Certifying the spin gap of a complete bipartite graph of 3 and 4 sites in the extended Hubbard model

The seven sites have one orbital each, and the 12 bonds are 3–4, 1–4, 1–5, 1–6, 1–7, 2–4, 2–5, 2–6, 2–7, 3–5, 3–6 and 3–7. The Hamiltonian is H = −t Σ hᵢⱼ + U Σ nᵢ↑nᵢ↓ + V Σ (nᵢ − 1)(nⱼ − 1), where hᵢⱼ = Σσ (c†ᵢσ cⱼσ + h.c.) hops along a bond. Here t = 1, U = 3 and V = 0.5 on the bonds, so energies are in units of t.

For six electrons in this finite lattice model, E(S) is the lowest energy with total spin S. Which spin lies lowest, and by how much?

Bounds are rounded outwards (lower ones down, upper ones up). Gaps and ratios come from the rounded numbers.

The one-electron levels are ±3.464 and 0 (five times), so six free electrons leave an open shell, with four in the five orbitals at 0.

S | multiplets | free electrons | E(S) ≤ (numerical eigenvector)
0 | 490 | −6.93 | −5.467
1 | 588 | −6.93 | −5.524
2 | 140 | −6.93 | −5.447
3 | 7 | −3.46 | −3.464

The trial states suggest Δ = E(0) − E(1) ≈ 0.057, but a positive lower bound on Δ needs a lower bound on E(0) above −5.524. We minimize ⟨H⟩ over moments for which ⟨A†B⟩ is a positive semidefinite matrix, and verify the dual solution in interval arithmetic. The sector enters as ⟨A†Z⟩ = 0 for Z = Σnᵢ − 6 and the total Sᶻ − S and S⁺, which annihilate a multiplet's top state. Moments are averaged over the 144 permutations of the sites that preserve H. Rung 0 draws A and B from 1, cᵢσ, nᵢ, nᵢ↑nᵢ↓, cᵢ↑cᵢ↓ and the spins Sᵢ, and each later rung adds a family, all together with adjoints, spin-rotated images and i ↔ j.

rung | added | moments | seconds | E(0) ≥ | E(1) ≥ | Δ ≥ | Δ ≤
0 | – | 23 and 39 | 0.08 | −7.529 | −7.529 | −2.005 | 2.062
1 | nᵢ↓cᵢ↑ on the 7 sites | 30 and 53 | 0.1 | −7.270 | −7.091 | −1.746 | 1.624
2 | c†c and cc on all 21 pairs (the D, Q and G conditions) | 60 and 116 | 0.3 | −5.812 | −5.770 | −0.288 | 0.303
3 | Sᶻᵢcⱼ↑ + S⁻ᵢcⱼ↓ on the 12 bonds | 71 and 138 | 0.6 | −5.811 | −5.765 | −0.287 | 0.298
4 | nᵢcⱼ↑ on the 12 bonds | 88 and 174 | 0.6 | −5.798 | −5.743 | −0.274 | 0.276
5 | c†ⱼ↓cᵢ↑cᵢ↓ on the 12 bonds | 107 and 212 | 0.8 | −5.793 | −5.743 | −0.269 | 0.276
6 | Sᶻᵢcₖ↑ + S⁻ᵢcₖ↓ on the 9 pairs i, k two bonds apart | 123 and 254 | 0.9 | −5.775 | −5.722 | −0.251 | 0.255

No rung proves Δ > 0: the last leaves 0.308 between the bounds on E(0), which is 5.4 times the expected gap. Here the sectors are small enough for verified Cholesky factorizations of H − E. With the numerical eigenvectors they give −5.4680 ≤ E(0) ≤ −5.4679 and −5.5246 ≤ E(1) ≤ −5.5245, so 0.0565 ≤ Δ ≤ 0.0567. They also give E(S) ≥ −5.4472 for every remaining spin, so the ground state is a triplet. The differences of each rung's two lower bounds, −0.179, −0.042, −0.046, −0.055, −0.050 and −0.053 from rung 1 on, are only estimates, and rungs 1, 2, 3, 4, 5 and 6 have the sign opposite to the trial states'.

Fixing Sᶻ = 0 alone could never prove this order, since the triplet has such a component too. At rung 6 the bound with no condition on the spin is −5.794, against −5.775 for S = 0.

Some uncertified moments at rung 6, beside the symmetry-averaged trial states', are:

moment | S = 0, optimum | S = 0, trial | S = 1, optimum | S = 1, trial
⟨Sᶻ₁⟩ | 0.000 | 0.000 | 0.035 | −0.106
⟨Sᶻ₄⟩ | 0.000 | 0.000 | 0.223 | 0.329
⟨h₁₄⟩ | 0.547 | 0.547 | 0.547 | 0.550
electrons per orbital at −3.464 | 1.928 | 1.933 | 1.926 | 1.938
electrons per orbital at 0.000 | 0.807 | 0.806 | 0.809 | 0.806
electrons per orbital at 3.464 | 0.034 | 0.037 | 0.032 | 0.032

For other values of V the first rungs give these lower bounds on Δ.

V | E(1) ≤ | E(0) ≤ | difference | rung 1 | rung 2 | rung 3 | rung 4 | rung 5 | rung 6
0 | −5.330 | −5.270 | 0.060 | −1.042 | −0.224 | −0.158 | −0.156 | −0.121 | −0.116
0.375 | −5.472 | −5.415 | 0.057 | −1.570 | −0.244 | −0.230 | −0.209 | −0.203 | −0.193
0.75 | −5.635 | −5.609 | 0.026 | −2.099 | −0.447 | −0.447 | −0.438 | −0.431 | −0.424
1.5 | −7.347 | −12.214 | −4.867 | −6.676 | −4.878 | −4.878 | −4.869 | −4.869 | −4.869
3 | −14.283 | −28.533 | −14.250 | −15.353 | −14.252 | −14.252 | −14.251 | −14.251 | −14.251